Ground-state phase diagram of the hard-core lattice gas on the rectangular lattice

The infinite rectangular lattice consists of the integer points (x, y), with metric R² = x² + 2y². Each site has an occupation n = 0 or 1, and H = Σ V nᵢnⱼ − Σ μ nᵢ, counting each pair once, with couplings labelled by symmetry class. No two particles may form a pair of class 1, 2, 3, 4, 5 or 6.

class | R² | example | pairs per site
1 | 1 | (0,0) to (1,0) | 1
2 | 2 | (0,0) to (0,1) | 1
3 | 3 | (0,0) to (1,1) | 2
4 | 4 | (0,0) to (2,0) | 1
5 | 6 | (0,0) to (2,1) | 2
6 | 8 | (0,0) to (0,2) | 1
7 | 9 | (0,0) to (1,2) | 2
8 | 11 | (0,0) to (3,1) | 2
9 | 12 | (0,0) to (2,2) | 2

Bound the ground-state energy per site, E₀, for all real V₇, V₈, V₉ and μ.

With spatial averages θ = ⟨n⟩ and P = ⟨nᵢnⱼ⟩, the energy per site is E = −μθ + 2V₇P₇ + 2V₈P₈ + 2V₉P₉. An inequality that holds in every state of a small cluster can be averaged over all the cluster's symmetry images. That makes it a linear constraint on these moments in any configuration, periodic or not. Below, a, b, c, … are the values on a cluster's sites, in order, and brackets give the classes of their pairs.

On the triangle a (0,0), b (2,0), c (1,2) [ab excluded; ac, bc in class 7], the integer N = a+b−c has ⟨N⟩ = θ and ⟨N²⟩ = 3θ − 4P₇, so N(N−1) ≥ 0 gives L₁ = θ − 2P₇ ≥ 0.
On the triangle a (0,0), b (3,1), c (0,2) [ac excluded; ab, bc in 8], (a−b+c)(a−b+c−1) ≥ 0 gives L₂ = θ − 2P₈ ≥ 0.
On a (0,0), b (1,0), c (−1,1), d (2,2) [ab, ac, bc excluded; bd in 7; cd in 8; ad in 9], N = a+b+c−d has ⟨N⟩ = 2θ and ⟨N²⟩ = 4θ − 2P₇ − 2P₈ − 2P₉, so N(N−1) ≥ 0 gives L₃ = θ − P₇ − P₈ − P₉ ≥ 0.
On a (0,0), b (1,0), c (2,0), d (0,1), e (1,1), f (2,1), g (0,2), k (1,2), l (2,2) [ab, ac, ad, ae, af, ag, bc, bd, be, bf, bk, cd, ce, cf, cl, de, df, dg, dk, dl, ef, eg, ek, el, fg, fk, fl, gk, gl, kl excluded; ak, bg, bl, ck in 7; al, cg in 9], N = a+b+c+d+e+f+g+k+l has ⟨N⟩ = 9θ and ⟨N²⟩ = 9θ + 8P₇ + 4P₉, so (N−1)(N−2) ≥ 0 gives L₄ = 1 − 9θ + 4P₇ + 2P₉ ≥ 0.
On a (−1,0), b (0,0), c (1,0), d (2,0), e (−1,1), f (0,1), g (1,1), k (2,1), l (0,2), m (1,2), o (2,2), add these lines, whose means follow the arrows:
  −(b + c + e + f + g + k + l + m + o) → −9θ
  al + bm + cl + co + dm → 5P₇
  eo → P₈
  bo → P₉
  ek − ad → 0, in a further class 7′, with R² = 9
Over 28 allowed states the least sum is −1, so L₅ = 1 − 9θ + 5P₇ + P₈ + P₉ ≥ 0.
On a (−1,0), b (0,0), c (1,0), d (2,0), e (3,0), f (−1,1), g (0,1), k (1,1), l (2,1), m (3,1), o (0,2), p (1,2), r (2,2), add:
  a + e − (b + c + d + f + g + k + l + m + o + p + r) → −9θ
  bp + co + cr + dp − (ao + er) → 2P₇
  bm + df + fr + mo − (al + eg) → 2P₈
  2(br + do) → 4P₉
  fl + gm − (ad + be) → 0, in class 7′
  fm − ae → 0, in a further class 10, with R² = 16
Over 49 allowed states the least sum is −1, so L₆ = 1 − 9θ + 2P₇ + 2P₈ + 4P₉ ≥ 0.

These, with the obvious P₇ ≥ 0, P₈ ≥ 0 and P₉ ≥ 0, enclose a polytope with 8 vertices. As E is linear, its least value at a vertex bounds E₀ from below.

vertex | k with Lₖ = 0 | θ | P₇ | P₈ | P₉ | E
I | 1, 2, 3 | 0 | 0 | 0 | 0 | 0
II | 1, 3, 4, 5, 6 | 1/6 | 1/12 | 0 | 1/12 | (V₇ + V₉ − μ)/6
III | 1, 2, 3, 4, 6 | 1/7 | 1/14 | 1/14 | 0 | (V₇ + V₈ − μ)/7
IV | 1, 6 | 1/8 | 1/16 | 0 | 0 | (V₇ − μ)/8
V | 2, 3, 4, 5 | 1/8 | 0 | 1/16 | 1/16 | (V₈ + V₉ − μ)/8
VI | 3, 5 | 1/8 | 0 | 0 | 1/8 | (2V₉ − μ)/8
VII | 2, 4 | 1/9 | 0 | 1/18 | 0 | (V₈ − μ)/9
VIII | 4, 5, 6 | 1/9 | 0 | 0 | 0 | −μ/9

Periodic structures realize these:
I: the empty lattice.
II: particles only where 2x − y ≡ 0 mod 6 (6-site cell).
III: particles only where 2x − y ≡ 0 mod 7 (7-site cell).
IV: particles only where 2x − y ≡ 0 mod 8 (8-site cell).
V: particles only where 3x − y ≡ 0 mod 8 (8-site cell).
VI: particles only at (0,0), with periods (2,2), (2,−2) (8-site cell).
VII: particles only where x − 3y ≡ 0 mod 9 (9-site cell).
VIII: particles only at (0,0), with periods (3,0), (0,3) (9-site cell).

As all 8 are realized, the bound is always exact. A realized vertex is a ground state wherever no adjacent vertex (in brackets) is lower, for example:
VI: μ ≥ 2V₉ (I), 4V₇ ≥ 2V₉ + μ (II), V₈ ≥ V₉ (V), μ ≥ 18V₉ (VIII).
VII: μ ≥ V₈ (I), 9V₇ + 2V₈ ≥ 2μ (III), V₈ + 9V₉ ≥ μ (V), V₈ ≤ 0 (VIII).
VIII: μ ≥ 0 (I), 3V₇ + 3V₉ ≥ μ (II), 9V₇ + 9V₈ ≥ 2μ (III), 9V₇ ≥ μ (IV), 9V₈ + 9V₉ ≥ μ (V), 18V₉ ≥ μ (VI), V₈ ≥ 0 (VII).

The last table starts from the box in which each moment has its own range, and admits the Lₖ by cluster size. It counts the region's vertices and those that a structure realizes. The searches whose results were kept took 0.1 s, with candidate clusters and inequalities already listed.

inequalities | vertices | realized | relative volume
none | 16 | 1 | 107000
up to 3 sites | 10 | 1 | 8930
up to 4 sites | 8 | 1 | 3350
up to 9 sites | 8 | 6 | 1.07
up to 11 sites | 8 | 7 | 1.03
up to 13 sites | 8 | 8 | 1.00